Ground-state phase diagram of the Ising model on the hcp lattice

The infinite hcp lattice consists of the integer points (x, y, z) with x − y ≡ 0 mod 3 for even z and x − y ≡ 1 mod 3 for odd z, with metric R² = x² + xy + y² + 2z². Each site has a spin σ = ±1, and H = Σ J σᵢσⱼ, counting each pair once, with couplings labelled by symmetry class.

class | R² | example | pairs per site
1 | 3 | (0,0,0) to (1,1,0), Δz = 0 | 3
1′ | 3 | (0,0,0) to (1,0,1), Δz = ±1 | 3
5 | 11 | (0,0,0) to (1,1,2) | 6

Bound the ground-state energy per site, E₀, for all real J₁, J₁′ and J₅.

With spatial averages C = ⟨σᵢσⱼ⟩, the energy per site is E = 3J₁C₁ + 3J₁′C₁′ + 6J₅C₅. An inequality that holds in every state of a small cluster can be averaged over all the cluster's symmetry images. That makes it a linear constraint on these moments in any configuration, periodic or not. Below, a, b, c, … are the values on a cluster's sites, in order, and brackets give the classes of their pairs.

On the triangle a (0,0,0), b (1,0,1), c (1,1,2) [ab, bc in class 1′; ac in 5], ⟨(a−b+c)²⟩ = 3 − 4C₁′ + 2C₅ ≥ 1, as the sum is odd, so L₁ = 1 − 2C₁′ + C₅ ≥ 0.
On the sites of L₁, (a+b+c)² ≥ 1 gives L₂ = 1 + 2C₁′ + C₅ ≥ 0.
On the triangle a (0,0,0), b (−1,2,0), c (1,1,2) [ab in 1; ac, bc in 5], (a+b−c)² ≥ 1 gives L₃ = 1 + C₁ − 2C₅ ≥ 0.
On the sites of L₃, (a+b+c)² ≥ 1 gives L₄ = 1 + C₁ + 2C₅ ≥ 0.
On (0,0,0), (1,1,0), (−1,2,0) [all pairs in class 1], (a+b+c)² ≥ 1 gives L₅ = 1 + 3C₁ ≥ 0.
On the triangular bipyramid a (1,0,−1), b (2,−1,0), c (0,0,0), d (1,1,0), e (1,0,1) [bc, bd, cd in 1; ab, ac, ad, be, ce, de in 1′; ae in a further class 3, with R² = 8], ⟨(b+c+d−a−e)²⟩ = 5 + 6C₁ − 12C₁′ + 2C₃ ≥ 1, so 2 + 3C₁ − 6C₁′ + C₃ ≥ 0. On a (0,0,0), b (1,1,0), c (−1,2,0), d (0,0,2), e (1,1,2) [ab, ac, bc, de in 1; ad, be in 3; ae, bd, cd, ce in 5], ⟨(a+b+c−d−e)²⟩ = 5 + 8C₁ − 8C₅ − 4C₃ ≥ 1, so 1 + 2C₁ − 2C₅ − C₃ ≥ 0. Adding these two cancels C₃ and leaves L₆ = 3 + 5C₁ − 6C₁′ − 2C₅ ≥ 0.
On the triangular bipyramid a (1,0,−1), b (2,−1,0), c (0,0,0), d (1,1,0), e (1,0,1) [bc, bd, cd in 1; ab, ac, ad, be, ce, de in 1′; ae in 3], ⟨(a+b+c+d+e)²⟩ = 5 + 6C₁ + 12C₁′ + 2C₃ ≥ 1, so 2 + 3C₁ + 6C₁′ + C₃ ≥ 0. On a (0,0,0), b (1,1,0), c (−1,2,0), d (0,0,2), e (1,1,2) [ab, ac, bc, de in 1; ad, be in 3; ae, bd, cd, ce in 5], ⟨(a+b+c−d−e)²⟩ = 5 + 8C₁ − 8C₅ − 4C₃ ≥ 1, so 1 + 2C₁ − 2C₅ − C₃ ≥ 0. Adding these two cancels C₃ and leaves L₇ = 3 + 5C₁ + 6C₁′ − 2C₅ ≥ 0.

These, with the obvious 1 − C₁ ≥ 0, enclose a polytope with 7 vertices. As E is linear, its least value at a vertex bounds E₀ from below.

vertex | k with Lₖ = 0 | C₁ | C₁′ | C₅ | E
I | 1, 3, 6 | 1 | 1 | 1 | 3J₁ + 3J₁′ + 6J₅
II | 2, 3, 7 | 1 | −1 | 1 | 3J₁ − 3J₁′ + 6J₅
III | 1, 2, 4 | 1 | 0 | −1 | 3J₁ − 6J₅
IV | 1, 4, 5, 6 | −1/3 | 1/3 | −1/3 | J₁′ − J₁ − 2J₅
V | 2, 4, 5, 7 | −1/3 | −1/3 | −1/3 | −J₁ − J₁′ − 2J₅
VI | 3, 5, 6 | −1/3 | 1/9 | 1/3 | (J₁′ + 6J₅ − 3J₁)/3
VII | 3, 5, 7 | −1/3 | −1/9 | 1/3 | (6J₅ − 3J₁ − J₁′)/3

Periodic structures realize these:
I: σ = +1 everywhere.
II: σ = −1 only where z ≡ 1 mod 2 (2-site cell).
III: σ = −1 only where z ≡ 0, 1 mod 4 (4-site cell).
IV: σ = −1 only where x + y + z ≡ 0 mod 2 (4-site cell).
V: σ = −1 only where x + y ≡ 0 mod 2 (4-site cell, B19 order).
VI: σ = −1 only where x + y − z ≡ 0 mod 3 (6-site cell).
VII: σ = −1 only where 2x − z ≡ 0, 3, 5 mod 6 (6-site cell).

As all 7 are realized, the bound is always exact. A realized vertex is a ground state wherever no adjacent vertex (in brackets) is lower:
I: J₁′ ≤ 0 (II), J₁′ + 4J₅ ≤ 0 (III), 2J₁ + J₁′ + 4J₅ ≤ 0 (IV), 3J₁ + 2J₁′ + 3J₅ ≤ 0 (VI).
II: J₁′ ≥ 0 (I), J₁′ ≥ 4J₅ (III), J₁′ ≥ 2J₁ + 4J₅ (V), 2J₁′ ≥ 3J₁ + 3J₅ (VII).
III: J₁′ + 4J₅ ≥ 0 (I), 4J₅ ≥ J₁′ (II), J₁′ + 4J₅ ≥ 4J₁ (IV), 4J₅ ≥ 4J₁ + J₁′ (V).
IV: 2J₁ + J₁′ + 4J₅ ≥ 0 (I), 4J₁ ≥ J₁′ + 4J₅ (III), J₁′ ≤ 0 (V), 6J₅ ≥ J₁′ (VI).
V: 2J₁ + 4J₅ ≥ J₁′ (II), 4J₁ + J₁′ ≥ 4J₅ (III), J₁′ ≥ 0 (IV), J₁′ + 6J₅ ≥ 0 (VII).
VI: 3J₁ + 2J₁′ + 3J₅ ≥ 0 (I), J₁′ ≥ 6J₅ (IV), J₁′ ≤ 0 (VII).
VII: 3J₁ + 3J₅ ≥ 2J₁′ (II), J₁′ + 6J₅ ≤ 0 (V), J₁′ ≥ 0 (VI).

The last table starts from the box in which each moment has its own range, and admits the Lₖ by cluster size. It counts the region's vertices and those that a structure realizes. The searches whose results were kept took 1 s.

inequalities | vertices | realized | relative volume
none | 8 | 2 | 4.96
up to 3 sites | 7 | 5 | 1.10
up to 5 sites | 7 | 7 | 1.00